Magnetization steps of spins 1/2 on a ring of 10 with third-neighbour bonds

All 10 sites have spin s = 1/2. H = Σ J Sᵢ·Sⱼ over 20 bonds:
J = 1 on the path 1–2–…–10, 1–4, 1–8, 1–10, 2–5, 2–9, 3–6, 3–10, 4–7, 5–8, 6–9, 7–10
Bound the lowest energy E(S) of each total spin. With M the total Sᶻ, which M are provably the ground state's in H − hM?

Bounds on E(S) are rounded outwards (lower ones down, upper ones up). Gaps, steps and percentages come from the printed numbers.

The polarized state has E(5) = 20×0.25 = 5. A magnon Σ uᵢS⁻ᵢ lowers this by ε if εuᵢ = Σⱼ J sⱼ(uᵢ − uⱼ). Here Σⱼ J sⱼ is 2 on every site, which leads to ε(ε − 3/2)⁴(ε − 5/2)⁴(ε − 4) = 0. The largest ε is 4. Magnons are bosons whose hard cores and SᶻSᶻ repulsion (J > 0) only raise the energy, so E(5 − k) ≥ 5 − 4k, and ε is the saturation field. A mode with this ε has u = 1 on {1,3,5,7,9} and −1 on {2,4,6,8,10}.

For S = 2, split H − (5/2)M into solvable pieces and their symmetry images, whose minima add up to a lower bound. S(A) sums the spins on the sites A, and a ⊗ b → c gives the sizes of two spins and of their sum. M′ is a piece's own M:
  (1/6) S(1,3)·S(2,4,10) − (1/4)M′ is least at 1 ⊗ 3/2 → 1/2: (1/6)×(−5/2) − (1/4)×(1/2) = −13/24 [20 images]
Bonds in several pieces get their full J: 6×1/6 = 1 on 1–2 (and bonds equivalent by symmetry). The pieces' fields total 10×1/4 = 5/2 on every site. The sum is −20×13/24 = −65/6, so at M = S, E(S) ≥ −65/6 + (5/2)S.

A moment bound minimizes ⟨H⟩ requiring only ⟨O†O⟩ ≥ 0 for spin polynomials O of a given degree (at degree 3, scalars and vectors on connected sites), and that S² acts as S(S+1) in the moments used. From degree 2 it also uses two facts about a sector's lowest state: ⟨[H, Sᵢ·Sⱼ×Sₖ]⟩ = 0, and ⟨[O, [H, O]]⟩ ≥ 0 for O = Σ c Sᵢ·Sⱼ. At S = 2 the sizes are 3 (<0.1 s), 15 (<0.1 s) and 44 (<0.1 s) moments. Certified bounds on E(S), with the pieces retuned for each S:
S | multiplets | magnons ≥ | pieces ≥ | degree 1 ≥ | degree 2 ≥ | degree 3 ≥ | trial ≤
4 | 9 | 1.000 | 1.000 | −7.001 | 0.999 | 0.999 | 1.000
3 | 35 | −3.000 | −3.000 | −10.201 | −2.304 | −2.303 | −2.302
2 | 75 | −7.000 | −5.834 | −12.601 | −4.798 | −4.798 | −4.791
1 | 90 | −11.000 | −7.500 | −14.201 | −6.468 | −6.468 | −6.464
0 | 42 | −15.000 | −7.500 | −15.001 | −7.305 | −7.301 | −7.300

Relative to the spectrum's width, about 5 + 7.3 = 12.3, the worst gaps to the trial energies are 63% for magnons (at S = 0), 8.5% for pieces (at S = 2), 65% for degree 1 (at S = 4), 0.057% for degree 2 (at S = 2) and 0.057% for degree 3 (at S = 2).

M = S is lowest wherever its trial energy − hS is below the lower bound − hS′ of every other spin S′. That proves these steps below saturation:
  M = 0 between h = 0 and −6.468 + 7.3 = 0.832
  M = 1 between h = −6.464 + 7.301 = 0.837 and −4.798 + 6.464 = 1.666
  M = 2 between h = −4.791 + 6.468 = 1.677 and −2.303 + 4.791 = 2.488
  M = 3 between h = −2.302 + 4.798 = 2.496 and 1 + 2.302 = 3.302
  M = 4 between h = 1 + 2.303 = 3.303 and 5 − 1 = 4
The widest of these, at M = 0, spans 21% of the saturation field. The graph is bipartite, so Lieb–Mattis gives S = 0 at h = 0 without any numerics.